Is Seidl's plan optimal for four particles with a Gaussian repulsion?

On a continuous line, the unit cells from x = 0 to 9 have constant densities ρ = A 0.1, B 0.15, C 0.4, D 0.95, E 0.4, F 0.3, G 0.4, H 0.9, J 0.4. Pairs at distance d repel with w = exp(−d²/12.25). V is the least mean repulsion of any plan, a joint distribution of the 4 positions with density ρ.

Bounds on V are rounded outwards (lower ones down, upper ones up), and percentages come from the printed numbers. Numbers after “at least” are rounded down, and those after “within” up, as is the constant κ.

With ∫xρ = 20.8 and ∫x²ρ ≈ 128.4333, the mean d² of a pair is at most (2/3)(128.4333 − 432.64/4) ≈ 13.516, which would need a fixed centre of mass. As w is falling and convex in d², V ≥ 1.990.

The running totals of ρ are 0.1, 0.25, 0.65, 1.6, 2, 2.3, 2.7, 3.6, 4. Seidl's plan puts particles where they reach t, t + 1, t + 2 and t + 3, for t uniform in (0, 1), moving linearly through
t | positions | repulsion, at the unrounded positions
0 | 0, 3.37, 5, 7.33 | 2.261
0.1 | 1, 3.47, 5.33, 7.44 | 2.582
0.25 | 2, 3.63, 5.83, 7.61 | 2.903
0.3 | 2.13, 3.68, 6, 7.67 | 2.912
0.6 | 2.88, 4, 6.75, 8 | 3.003
0.65 | 3, 4.13, 6.88, 8.13 | 3.003
0.7 | 3.05, 4.25, 7, 8.25 | 2.971
1 | 3.37, 5, 7.33, 9 | 2.866
Integrating over t gives V ≤ 2.86142. The plan would be optimal if w were convex in d, but w is concave below d ≈ 2.47. The tangent at d = 3.93 stays under w down to 0, and using it on that stretch makes w convex and gives V ≥ 2.60052. The two differ because neighbours come within 1.13.

A plan on cell centres becomes a continuous one, with the same distances, when all particles slide together across their cells. This one gives V ≤ 2.841:
probability | cells | d | repulsion, rounded
0.05 | AEFH | 4, 5, 7, 1, 3, 2 | 0.271 + 0.130 + 0.018 + 0.922 + 0.480 + 0.721 = 2.542
0.05 | AEFJ | 4, 5, 8, 1, 4, 3 | 0.271 + 0.130 + 0.005 + 0.922 + 0.271 + 0.480 = 2.079
0.15 | BEFJ | 3, 4, 7, 1, 4, 3 | 0.480 + 0.271 + 0.018 + 0.922 + 0.271 + 0.480 = 2.442
0.25 | CDGH | 1, 4, 5, 3, 4, 1 | 0.922 + 0.271 + 0.130 + 0.480 + 0.271 + 0.922 = 2.996
0.05 | CEFJ | 2, 3, 6, 1, 4, 3 | 0.721 + 0.480 + 0.053 + 0.922 + 0.271 + 0.480 = 2.927
0.1 | CEGJ | 2, 4, 6, 2, 4, 2 | 0.721 + 0.271 + 0.053 + 0.721 + 0.271 + 0.721 = 2.758
0.05 | DDGJ | 0, 3, 5, 3, 5, 2 | 1.000 + 0.480 + 0.130 + 0.480 + 0.130 + 0.721 = 2.941
0.3 | DDHH | 0, 4, 4, 4, 4, 0 | 1.000 + 0.271 + 0.271 + 0.271 + 0.271 + 1.000 = 3.084

For a lower bound, take any plan and round each coordinate up or down at random, independently and without bias, to a mesh of spacing h. That adds a variance of h²/6 on average, so if w″ ≤ κ the repulsion rises by at most κh²/6 for each pair, or κh² in all. Here w″ peaks at d² = 18.375, and κ = 0.0729 suffices. Whatever the plan, each cell's weight goes equally to its ends, giving node occupations m. So for any potential u on the nodes, the rounded plan costs at least the mesh bound, Σmu + min(repulsion − Σu), minimized over all their configurations. For h = 1, with an optimal u rounded:
x = 0, 1, 2, 3, 4, 5, 6, 7, 8, 9: m = 0.05, 0.125, 0.275, 0.675, 0.675, 0.35, 0.35, 0.65, 0.65, 0.2; u = 0, 0.329, 0.746, 1.203, 1.516, 1.629, 1.564, 1.343, 0.94, 0.509
Rounded down, Σmu is 4.7849 and the minimum is −2.0086, with particles at 3, 3, 7 and 7.

Finer meshes, with upper bounds from sliding plans across cells of side h (the best of which stands for V in gap/V), give
h | nodes | mesh bound | κh², rounded up | V ≥ | V ≤ | gap/V | time
1 | 10 | 2.776 | 0.073 | 2.703 | 2.841 | 4.9% | 0.03 s
1/2 | 19 | 2.796 | 0.019 | 2.777 | 2.813 | 1.3% | 0.03 s
1/4 | 37 | 2.8012 | 0.0046 | 2.7966 | 2.8053 | 0.31% | 0.1 s
1/8 | 73 | 2.80253 | 0.00114 | 2.80139 | 2.80356 | 0.077% | 1 s
1/16 | 145 | 2.80286 | 0.00029 | 2.80257 | 2.80312 | 0.020% | 20 s

In the finest mesh plan, particles can coincide, and the centre of mass has variance 0.073, against 0.37 in Seidl's. A particle's mean distance to its nearest neighbour, by its cell, is (uncertified)
cell | A | B | C | D | E | F | G | H | J
Seidl's plan | 2.92 | 2.05 | 1.35 | 1.50 | 1.35 | 1.82 | 1.41 | 1.64 | 1.41
mesh plan | 3.66 | 3.26 | 1.59 | 0.58 | 1.14 | 0.95 | 1.40 | 0.72 | 2.63

The best of these bounds are 2.80257 ≤ V ≤ 2.80312, so Seidl's plan is too high by at least 2.0%. Changing the range in w = exp(−d²/s), and taking the better of the mesh h = 1/8 and the bounds from Seidl's plan:
s | V ≥ | V ≤ | Seidl's plan | which is
1 | 0.240076 | 0.240077 | 0.240077 | within 0.00042%, but not proved optimal
4 | 1.3426 | 1.3481 | 1.3582 | too high by at least 0.74%
30.25 | 4.1188 | 4.1203 | 4.1890 | too high by at least 1.6%
110.25 | 5.3397 | 5.3404 | 5.3797 | too high by at least 0.73%